Freezing one spin at a time: a lower bound for an acyclic C₁₃H₁₅ anion in the Hubbard model

The neutral parent is C₁₃H₁₅, with the SMILES [CH2]C(=C)C=CC=CC(C=C)=CC=C. Its 13 carbons, numbered in that order, have one π orbital each, and the 12 bonds are 1–2–3, 4–5–…–10, 11–12–13, 2–4 and 8–11. The Hamiltonian is H = −t Σ hᵢⱼ + U Σ nᵢ↑nᵢ↓, where hᵢⱼ = Σσ (c†ᵢσ cⱼσ + h.c.) hops along a bond. Here t = 1 and U = 4, so energies are in units of t.

We bound E₀, the lowest energy of this finite lattice model with 14 π electrons, from below using only 13×13 matrices.

Bounds are rounded outwards (lower ones down, upper ones up), unless marked “about”. Gaps and percentages come from the printed numbers.

The Hückel levels are ±2.082, ±1.886, ±1.414, ±1.233, ±0.712, ±0.290 and 0, so 14 free electrons close a shell below a gap of 0.290. Minimizing the one-body part and the interaction separately gives about −11.23. From above, the best determinant found, with Sᶻ = 1, gives −2.442 and a matrix-product state of bond dimension 200 gives E₀ ≤ −4.046, a correlation energy of 1.604.

Every multiplet has a state with seven electrons of each spin. Write H = H↑ + H↓, where H↑ has the up spins' one-body terms and half of the interaction. The down electrons don't move in H↑ (a Falicov–Kimball model), so its minimum is found by freezing them on seven atoms, raising those by 2, and filling the lowest seven levels. H↓ has the same minimum. There are 1,716 patterns, in 1,254 symmetry classes, and all were bounded in interval arithmetic in 0.1 s. These are the lowest eight and the highest two. A bond is cut if just one of its ends holds a frozen electron.

frozen on | equivalent patterns | bonds cut | moving electrons there | energy ≥
{2, 5, 7, 8, 9, 11, 13} | 1 | 9 | 1.83 | −2.6906
{2, 5, 7, 9, 11, 12, 13} | 1 | 10 | 1.86 | −2.6880
{2, 5, 6, 7, 9, 11, 13} | 1 | 10 | 1.86 | −2.6390
{2, 4, 5, 6, 8, 10, 12} | 1 | 9 | 1.85 | −2.6268
{2, 5, 6, 7, 8, 10, 12} | 1 | 9 | 1.84 | −2.6210
{2, 5, 7, 8, 9, 11, 12} | 1 | 8 | 1.82 | −2.6000
{2, 4, 5, 7, 9, 11, 13} | 1 | 10 | 1.87 | −2.5881
{2, 5, 7, 8, 9, 10, 12} | 1 | 9 | 1.83 | −2.5790
{1, 2, 3, 4, 5, 9, 10} | 1 | 2 | 2.24 | −1.4291
{1, 2, 3, 9, 10, 12, 13} | 1 | 3 | 2.57 | −1.3487

With {2, 5, 7, 8, 9, 11, 13} frozen, the filled levels are −1.182, −0.839, −0.732, −0.482, −0.144, 0 and 0.688, and the next is 2.047. Before rounding, the filled levels add up to the table's first energy, so E₀ ≥ 2×(−2.6906) = −5.3812. That closes 81% of the distance from −11.23 to the upper bound and leaves 83% of the correlation energy.

Nothing yet makes the frozen and the moving electrons share one density, as the two spins do at Sᶻ = 0 in any multiplet. Adding Σ wᵢ(nᵢ↑ − nᵢ↓) to H↑ and subtracting it from H↓ leaves H unchanged, and keeps the halves mirror images. A moving electron now pays wᵢ and a frozen one −wᵢ. The table gives mean densities per spin and atom for the pattern above, each rounded on its own, and tuned values of w, with w₁ = 0.

equivalent atoms | frozen | moving | trial state | w
1, 3 | 0 | 0.91 | 0.51 | 0
2 | 1 | 0.24 | 0.52 | −0.2
4 | 0 | 0.84 | 0.55 | −0.1
5 | 1 | 0.19 | 0.55 | −0.14
6 | 0 | 0.82 | 0.56 | −0.12
7 | 1 | 0.24 | 0.56 | −0.11
8 | 1 | 0.53 | 0.57 | −0.16
9 | 1 | 0.24 | 0.52 | −0.14
10 | 0 | 0.88 | 0.52 | −0.06
11 | 1 | 0.24 | 0.56 | −0.1
12 | 0 | 0.80 | 0.53 | −0.16
13 | 1 | 0.13 | 0.53 | −0.04

lowest patterns now | bonds cut | filled levels' sum ≥ | Σw over the pattern | energy ≥
{1, 2, 3, 4, 6, 8, 12} | 8 | −3.1653 | −0.74 | −2.4253
{1, 2, 4, 6, 8, 10, 13} | 9 | −3.1037 | −0.68 | −2.4237
{1, 2, 3, 4, 6, 8, 13} | 7 | −3.0434 | −0.62 | −2.4234
{1, 3, 4, 6, 8, 12, 13} | 10 | −3.0031 | −0.58 | −2.4231
{2, 5, 7, 8, 10, 11, 13} | 10 | −3.2331 | −0.81 | −2.4231
{1, 2, 3, 5, 8, 10, 13} | 8 | −3.0225 | −0.6 | −2.4225

So E₀ ≥ 2×(−2.4253) = −4.8506, and the gap shrinks by 40%, to 50% of the correlation energy. For other U and electron numbers N the same steps give:

U | N | a lowest pattern at w = 0 | bonds cut | E₀ ≥ | with tuned w | E₀ ≤ (determinant)
−4 | 14 | {1, 3, 4, 6, 8, 10, 12} | 12 | −36.064 | −35.854 | −33.596
0.5 | 14 | {2, 5, 7, 9, 11, 12, 13} | 10 | −13.582 | −13.419 | −13.298
2 | 14 | {2, 5, 7, 9, 11, 12, 13} | 10 | −9.542 | −9.139 | −7.900
8 | 14 | {2, 5, 7, 8, 9, 11, 13} | 9 | 0.834 | 1.385 | 4.014
16 | 14 | {2, 5, 7, 8, 9, 11, 12} | 8 | 10.461 | 10.910 | 13.146
4 | 12 | {1, 3, 4, 6, 10, 12} | 9 | −9.382 | −8.851 | −6.442
4 | 16 | {2, 4, 5, 6, 7, 8, 9, 12} | 6 | 0.787 | 1.783 | 4.162